The minimal polynomial of the Majorana–Hubbard model on a tree of six sites

The γᵢ are Hermitian, with γᵢγⱼ + γⱼγᵢ = 2δᵢⱼ, and act on 8 states, of both fermion parities. A string is a Hermitian product such as iγ₁γ₂, and squares to 1. Without writing a matrix, find the lowest eigenvalue E₀ of
  (a) H = iγ₁γ₂ + iγ₂γ₃ + iγ₃γ₄ + iγ₄γ₅ + iγ₄γ₆ + γ₁γ₂γ₃γ₄ + γ₂γ₃γ₄γ₆
  (b) H = −iγ₁γ₂ − iγ₂γ₃ − iγ₃γ₄ + iγ₄γ₅ + iγ₄γ₆ + 2γ₁γ₂γ₃γ₄ + γ₂γ₃γ₄γ₅ + γ₂γ₃γ₄γ₆

Bounds are rounded outwards (lower ones down, upper ones up). Percentages come from the rounded numbers as printed, and are rounded up.

(a) In H², only commuting pairs leave cross terms:
  2(iγ₁γ₂)(iγ₃γ₄) = −2γ₁γ₂γ₃γ₄
  2(iγ₁γ₂)(iγ₄γ₅) = −2γ₁γ₂γ₄γ₅
  2(iγ₁γ₂)(iγ₄γ₆) = −2γ₁γ₂γ₄γ₆
  2(iγ₁γ₂)(γ₁γ₂γ₃γ₄) = −2iγ₃γ₄
  2(iγ₂γ₃)(iγ₄γ₅) = −2γ₂γ₃γ₄γ₅
  2(iγ₂γ₃)(iγ₄γ₆) = −2γ₂γ₃γ₄γ₆
  2(iγ₂γ₃)(γ₁γ₂γ₃γ₄) = −2iγ₁γ₄
  2(iγ₂γ₃)(γ₂γ₃γ₄γ₆) = −2iγ₄γ₆
  2(iγ₃γ₄)(γ₁γ₂γ₃γ₄) = −2iγ₁γ₂
  2(iγ₃γ₄)(γ₂γ₃γ₄γ₆) = −2iγ₂γ₆
  2(iγ₄γ₆)(γ₂γ₃γ₄γ₆) = −2iγ₂γ₃
Multiplying on,
  H² = 7 − 2γ₁γ₂γ₃γ₄ − 2γ₁γ₂γ₄γ₅ − 2γ₁γ₂γ₄γ₆ − 2iγ₃γ₄ − 2γ₂γ₃γ₄γ₅ − 2γ₂γ₃γ₄γ₆ − 2iγ₁γ₄ − 2iγ₄γ₆ − 2iγ₁γ₂ − 2iγ₂γ₆ − 2iγ₂γ₃
  H³ = −12 + 15iγ₁γ₂ + 15iγ₂γ₃ + 13iγ₃γ₄ + 11iγ₄γ₅ + 13iγ₄γ₆ + 13γ₁γ₂γ₃γ₄ + 13γ₂γ₃γ₄γ₆ + 4iγ₁γ₄ + 2γ₁γ₃γ₅γ₆ + 4iγ₂γ₆ + 2iγ₂γ₅ + 4γ₁γ₂γ₄γ₆ + 2γ₁γ₂γ₄γ₅ + 2γ₂γ₄γ₅γ₆ + 2γ₂γ₃γ₄γ₅
  H⁴ = 93 − 44γ₁γ₂γ₃γ₄ − 28γ₁γ₂γ₄γ₅ − 28γ₁γ₂γ₄γ₆ − 44iγ₃γ₄ − 28γ₂γ₃γ₄γ₅ − 44γ₂γ₃γ₄γ₆ − 28iγ₁γ₄ − 44iγ₄γ₆ − 44iγ₁γ₂ − 28iγ₂γ₆ − 44iγ₂γ₃ − 16iγ₄γ₅

Try H⁴ = a + bH + cH² + dH³. Four of the coefficients require
  γ₁γ₃γ₅γ₆: 2d = 0
  iγ₄γ₅: b + 11d = −16
  γ₁γ₂γ₄γ₅: −2c + 2d = −28
  constant: a + 7c − 12d = 93
The only solution is a = −5, b = −16, c = 14, d = 0, and it fits every string. No lower degree works, so the eigenvalues are exactly the roots of x⁴ − 14x² + 16x + 5. At x = −4.19 − u, it is u⁴ + 16.76u³ + 91.3366u² + 160.92…u + 0.391…, which has no zero for u ≥ 0, and at x = −4.18 it has the other sign, about −1.21. So the lowest root lies between −4.19 and −4.18.

For comparison, start from the uniform mixture with iγ₂γ₃ = iγ₄γ₆ = −1. With c = cos θ and s = sin θ, U = exp(iθG/2) has U†PU = cP + i·sPG if P anticommutes with G. Apply U in turn for
  G = iγ₅γ₆, c₁ = 15/17, s₁ = −8/17
  G = iγ₁γ₃, c₂ = 15/17, s₂ = 8/17
  G = γ₁γ₂γ₃γ₆, c₃ = 4/5, s₃ = 3/5
  G = iγ₂γ₄, c₄ = 12/13, s₄ = −5/13
Only products of the fixed strings have nonzero means in the starting state, so ⟨iγ₁γ₂⟩ = −s₂c₄ + c₁c₂s₃s₄ = −2307/3757, ⟨iγ₂γ₃⟩ = −c₂c₄ − c₁s₂s₃s₄ = −2700/3757, ⟨iγ₃γ₄⟩ = −c₁s₂s₃c₄ + c₂s₄ = −2139/3757, ⟨iγ₄γ₅⟩ = s₁c₄ = −96/221, ⟨iγ₄γ₆⟩ = −c₁c₃c₄ = −144/221, ⟨γ₁γ₂γ₃γ₄⟩ = −c₁s₃ = −9/17, ⟨γ₂γ₃γ₄γ₆⟩ = −c₁c₂c₃ = −180/289. This gives ⟨H⟩ = −2307/3757 − 2700/3757 − 2139/3757 − 96/221 − 144/221 − 9/17 − 180/289 = −915/221 ≤ −4.1402. So −4.19 ≤ E₀ ≤ −4.18, and that state misses at most 1.2% of E₀.

(b) The cross terms are
  2(−iγ₁γ₂)(−iγ₃γ₄) = −2γ₁γ₂γ₃γ₄
  2(−iγ₁γ₂)(iγ₄γ₅) = 2γ₁γ₂γ₄γ₅
  2(−iγ₁γ₂)(iγ₄γ₆) = 2γ₁γ₂γ₄γ₆
  2(−iγ₁γ₂)(2γ₁γ₂γ₃γ₄) = 4iγ₃γ₄
  2(−iγ₂γ₃)(iγ₄γ₅) = 2γ₂γ₃γ₄γ₅
  2(−iγ₂γ₃)(iγ₄γ₆) = 2γ₂γ₃γ₄γ₆
  2(−iγ₂γ₃)(2γ₁γ₂γ₃γ₄) = 4iγ₁γ₄
  2(−iγ₂γ₃)(γ₂γ₃γ₄γ₅) = 2iγ₄γ₅
  2(−iγ₂γ₃)(γ₂γ₃γ₄γ₆) = 2iγ₄γ₆
  2(−iγ₃γ₄)(2γ₁γ₂γ₃γ₄) = 4iγ₁γ₂
  2(−iγ₃γ₄)(γ₂γ₃γ₄γ₅) = 2iγ₂γ₅
  2(−iγ₃γ₄)(γ₂γ₃γ₄γ₆) = 2iγ₂γ₆
  2(iγ₄γ₅)(γ₂γ₃γ₄γ₅) = −2iγ₂γ₃
  2(iγ₄γ₆)(γ₂γ₃γ₄γ₆) = −2iγ₂γ₃
Multiplying on,
  H² = 11 − 2γ₁γ₂γ₃γ₄ + 2γ₁γ₂γ₄γ₅ + 2γ₁γ₂γ₄γ₆ + 4iγ₃γ₄ + 2γ₂γ₃γ₄γ₅ + 2γ₂γ₃γ₄γ₆ + 4iγ₁γ₄ + 2iγ₄γ₅ + 2iγ₄γ₆ + 4iγ₁γ₂ + 2iγ₂γ₅ + 2iγ₂γ₆ − 4iγ₂γ₃
  H³ = −25iγ₁γ₂ − 27iγ₂γ₃ − 25iγ₃γ₄ + 19iγ₄γ₅ + 19iγ₄γ₆ + 34γ₁γ₂γ₃γ₄ + 19γ₂γ₃γ₄γ₅ + 19γ₂γ₃γ₄γ₆ + 6iγ₁γ₄ − 2iγ₂γ₅ − 2iγ₂γ₆ − 2γ₁γ₂γ₄γ₅ − 2γ₁γ₂γ₄γ₆
  H⁴ = 221 − 44γ₁γ₂γ₃γ₄ + 44γ₁γ₂γ₄γ₅ + 44γ₁γ₂γ₄γ₆ + 88iγ₃γ₄ + 44γ₂γ₃γ₄γ₅ + 44γ₂γ₃γ₄γ₆ + 88iγ₁γ₄ + 44iγ₄γ₅ + 44iγ₄γ₆ + 88iγ₁γ₂ + 44iγ₂γ₅ + 44iγ₂γ₆ − 88iγ₂γ₃

Try H⁴ = a + bH + cH² + dH³. Four of the coefficients require
  constant: a + 11c = 221
  γ₁γ₂γ₄γ₅: 2c − 2d = 44
  iγ₁γ₄: 4c + 6d = 88
  iγ₁γ₂: −b + 4c − 25d = 88
The only solution is a = −21, b = 0, c = 22, d = 0, which fits every string and gives x⁴ − 22x² + 21 = (x − 1)(x + 1)(x² − 21). The lowest root is −√21 ≈ −4.5826.

Dividing out that root leaves q(x) = x³ − √21 x² − x + √21, with q(E₀) = −40√21, and the projector on the lowest level is
  q(H)/q(E₀) = (1/4)[1 + (2i/5 + 4i√21/35)γ₁γ₂ + (−2i/5 + 13i√21/105)γ₂γ₃ + (2i/5 + 4i√21/35)γ₃γ₄ + (i/5 − 3i√21/35)γ₄γ₅ + (i/5 − 3i√21/35)γ₄γ₆ + (−1/5 − 16√21/105)γ₁γ₂γ₃γ₄ + (1/5 − 3√21/35)γ₂γ₃γ₄γ₅ + (1/5 − 3√21/35)γ₂γ₃γ₄γ₆ + (1/5 + √21/105)γ₁γ₂γ₄γ₅ + (1/5 + √21/105)γ₁γ₂γ₄γ₆ + (2i/5 − i√21/35)γ₁γ₄ + (i/5 + i√21/105)γ₂γ₅ + (i/5 + i√21/105)γ₂γ₆].
Its trace is 8·(1/4) = 2, the number of ground states, and each coefficient in the bracket is that string's mean over them. As a check, ⟨H⟩ = −2/5 − 4√21/35 + 2/5 − 13√21/105 − 2/5 − 4√21/35 + 1/5 − 3√21/35 + 1/5 − 3√21/35 + 2·(−1/5 − 16√21/105) + 1/5 − 3√21/35 + 1/5 − 3√21/35 = −√21.